Adding strictly correlated electrons to 8 sites of a square lattice

A finite lattice model has any number of electrons, at most one per site. The sites are A (0,0), B (1,1), C (4,0), D (5,0), E (4,1), F (5,1), G (6,1), H (4,2):

  A       C D
    B     E F G
          H

The Coulomb pair energy 36/r is rounded to w = 36, 25, 18, 16, 12, 11, 9, 9, 8, 7, 7, 6 at squared distances r² = 1, 2, 4, 5, 9, 10, 16, 17, 20, 25, 26, 37. For 0 ≤ x ≤ 1 the mean occupations are ρ = A x, B x, C 0.3, D 0.4, E 0.4, F 0.9, G 0.5, H 0.3. A plan is a mixture of configurations (lists of occupied sites) with these means, and V(x) is the least mean repulsion of any plan.

The pair energies are
   B  C  D  E  F  G  H
A 25  9  7  9  7  6  8
B    11  9 12  9  7 11
C       36 36 25 16 18
D          25 36 25 16
E             36 18 36
F                36 25
G                   16

Lower bounds. For a potential u on the sites, let c be the least of repulsion minus summed u over the 256 configurations. Averaging over a plan gives V(x) ≥ c + Σ u_i ρ_i(x), a line of slope u_A + u_B. Each u below is optimal at the stated x, and a configuration that attains c is in brackets.
1. At x = 0, u = (16, 21, 46, 55, 59, 77, 54, 45) has c = 52 − 152 = −100 (AEF) and Σuρ = 169.2 + 37x, so V ≥ 69.2 + 37x.
2. At x = 1, u = (47, 54, 61, 70, 75, 92, 67, 60) has c = 151 − 321 = −170 (ABCFG) and Σuρ = 210.6 + 101x, so V ≥ 40.6 + 101x.
3. Lines 1 and 2 cross at x ≈ 0.45, where u = (22, 27, 52, 61, 65, 83, 60, 51) has c = 99 − 217 = −118 (ACFG) and Σuρ = 186 + 49x, so V ≥ 68 + 49x.
4. Lines 2 and 3 cross at x ≈ 0.53, where u = (41, 47, 55, 62, 69, 84, 61, 55) has c = 98 − 241 = −143 (ABEF) and Σuρ = 191.5 + 88x, so V ≥ 48.5 + 88x.
5. Lines 2 and 4 cross at x ≈ 0.61, where u = (47, 53, 61, 69, 75, 91, 67, 60) has c = 151 − 319 = −168 (ABCFG) and Σuρ = 209.3 + 100x, so V ≥ 41.3 + 100x.

Upper bounds. At both ends, and wherever the highest line changes, a plan attains it:
x = 0: 0.3 CFG + 0.3 DFH + 0.2 EF + 0.1 DEG + 0.1 EFG costs 0.3·77 + 0.3·77 + 0.2·36 + 0.1·68 + 0.1·90 = 69.2.
Lines 1 and 3, x = 1.2/12 = 0.1: 0.3 CFG + 0.3 DFH + 0.1 AEF + 0.1 BEF + 0.1 DEG + 0.1 EFG costs 0.3·77 + 0.3·77 + 0.1·52 + 0.1·57 + 0.1·68 + 0.1·90 = 72.9.
Lines 3 and 4, x = 19.5/39 = 0.5: 0.3 ADFH + 0.3 BCFG + 0.2 BEF + 0.1 ADEG + 0.1 AEFG costs 0.3·99 + 0.3·104 + 0.2·57 + 0.1·90 + 0.1·112 = 92.5.
Lines 4 and 5, x = 7.2/12 = 0.6: 0.3 ADFH + 0.3 BCFG + 0.2 ABEF + 0.1 ADEG + 0.1 BEFG costs 0.3·99 + 0.3·104 + 0.2·98 + 0.1·90 + 0.1·118 = 101.3.
Lines 5 and 2, x = 0.7: 0.3 ADFH + 0.2 ABCFG + 0.2 ABEF + 0.1 BCFG + 0.1 BDEG + 0.1 BEFG costs 0.3·99 + 0.2·151 + 0.2·98 + 0.1·104 + 0.1·96 + 0.1·118 = 111.3.
x = 1: 0.3 ABCFG + 0.3 ABDFH + 0.2 ABEF + 0.1 ABDEG + 0.1 ABEFG costs 0.3·151 + 0.3·153 + 0.2·98 + 0.1·143 + 0.1·165 = 141.6.
Mixing neighbouring plans attains it in between, so V is exact throughout. Its greatest sag below its end-to-end chord is 12.9, and relative to that the largest gap was 32% with 2 lines, 8.1% with 3 and 0.72% with 4.

At a kink two potentials are optimal, so their difference stops a combination of counts n from fluctuating:
x | slope | in every optimal plan
0.1 | 37 → 49 | n(ABCDEFGH) = 3
0.5 | 49 → 88 | 20n(B) + 19n(A) + 4n(EH) + 3n(C) + n(DFG) = 25, and also n(AB) = 1
0.6 | 88 → 100 | 7n(DF) + 6n(ABCEG) + 5n(H) = 25, and also n(ABCDEFGH) = 4
0.7 | 100 → 101 | n(BDF) = 2
For any bias b between 49 and 88, V(x) − bx is least at x = 0.5. Of the slope's overall rise of 64, the kinks where the total number is sharp carry 12 at x = 0.1 (three electrons) and 12 at x = 0.6 (four electrons).